Ranking 4 shapes of H₈⁷⁺

Shape I: Sites 1–8 are fixed at (0,0,0), (0,0,2), (0,1,1), (1,0,1), (1,1,2), (1,2,1), (2,1,1) and (2,2,2), in units of 2.8/√2.
Shape II: Sites 1–8 are fixed at (0,0,1), (0,1,0), (1,0,0), (1,2,0), (2,0,1), (2,2,1), (3,0,0) and (3,1,1), in units of 2.8/√2.
Shape III: Sites 1–8 are fixed at (0,0,2), (0,1,1), (0,2,2), (1,0,1), (1,1,0), (1,1,2), (2,0,2) and (2,2,2), in units of 2.8/√2.
Shape IV: Sites 1–8 are fixed at (0,1,0), (1,1,1), (1,2,0), (1,3,1), (2,0,1), (2,1,2), (2,2,1) and (3,2,2), in units of 2.8/√2.
Each site holds a proton. An electron in ℝ³ has H = −½Δ − Σ Zᵢ/rᵢ in atomic units, Zᵢ being the 8 charges and rᵢ its distances to them. How do I, II, III and IV rank by the ground energy E, and by E + U with the nuclear repulsion U?

Bounds are rounded outwards (lower ones down, upper ones up). Differences and the percentage come from the printed bounds.

First, each one's point group, its repulsion, and the upper bound from an atomic orbital exp(−Zᵢrᵢ) on the best site:
I (Cs): U = 16/2.8 + 3/√15.68 + 7/√23.52 + 1/5.6 + 1/√47.04 is in [8.2396, 8.2397]. Site 5 feels the potential 6/2.8 + 1/4.85 ≈ 2.35, and gives E ≤ −2.81.
II (C₂): U = 10/2.8 + 4/√15.68 + 8/√23.52 + 2/5.6 + 4/√39.2 is in [7.2271, 7.2272]. Site 3 feels the potential 3/2.8 + 2/3.96 + 2/4.85 ≈ 1.99, and gives E ≤ −2.47.
III (Cs): U = 13/2.8 + 5/√15.68 + 8/√23.52 + 2/5.6 is in [7.9122, 7.9123]. Site 6 feels the potential 6/2.8 + 1/3.96 ≈ 2.40, and gives E ≤ −2.86.
IV (Ci): U = 13/2.8 + 2/√15.68 + 9/√23.52 + 2/5.6 + 1/√39.2 + 1/√54.88 is in [7.6555, 7.6556]. Site 2 feels the potential 5/2.8 + 1/3.96 + 1/4.85 ≈ 2.24, and gives E ≤ −2.71.

By Lieb's monotonicity theorem, E can't fall if none of the 28 distances shrinks. No matching of equal nuclei does that for any two of I, II, III and IV.

Write E = −k²/2. Relative to −½Δ + k²/2, each k/rᵢ has the eigenvalue 1/n on the nth shell of Sturmians (hydrogen orbitals with exponent k) about its site. Raising these to 1/(N+1) past shell N can only strengthen the attraction, and dropping them only weaken it, so finite matrices enclose E (Birman–Schwinger). The table has these enclosures, and how many of the 6 pairs they order.
N | I | II | III | IV | by E | by E+U | time
2 | [−5.57, −1.53] | [−5.57, −1.27] | [−5.57, −1.47] | [−5.57, −1.41] | 0 | 0 | 0.2 s
4 | [−3.30, −2.54] | [−3.09, −2.08] | [−3.26, −2.46] | [−3.21, −2.31] | 0 | 0 | 0.2 s
6 | [−3.12, −2.98] | [−2.74, −2.53] | [−3.07, −2.94] | [−2.97, −2.79] | 4 | 4 | 0.6 s
9 | [−3.089, −3.068] | [−2.686, −2.654] | [−3.040, −3.018] | [−2.930, −2.903] | 6 | 6 | 4.8 s

With the best bounds above, the differences in E are III − I in [0.028, 0.071], IV − III in [0.088, 0.137] and II − IV in [0.217, 0.276]. So I < III < IV < II. The widest enclosure is 8.4% of the least difference between I and II, 0.382. The single orbitals wrongly put III below I. The differences in E + U are IV − II in [0.152, 0.212], III − IV in [0.119, 0.169] and I − III in [0.256, 0.300]. So II < IV < III < I.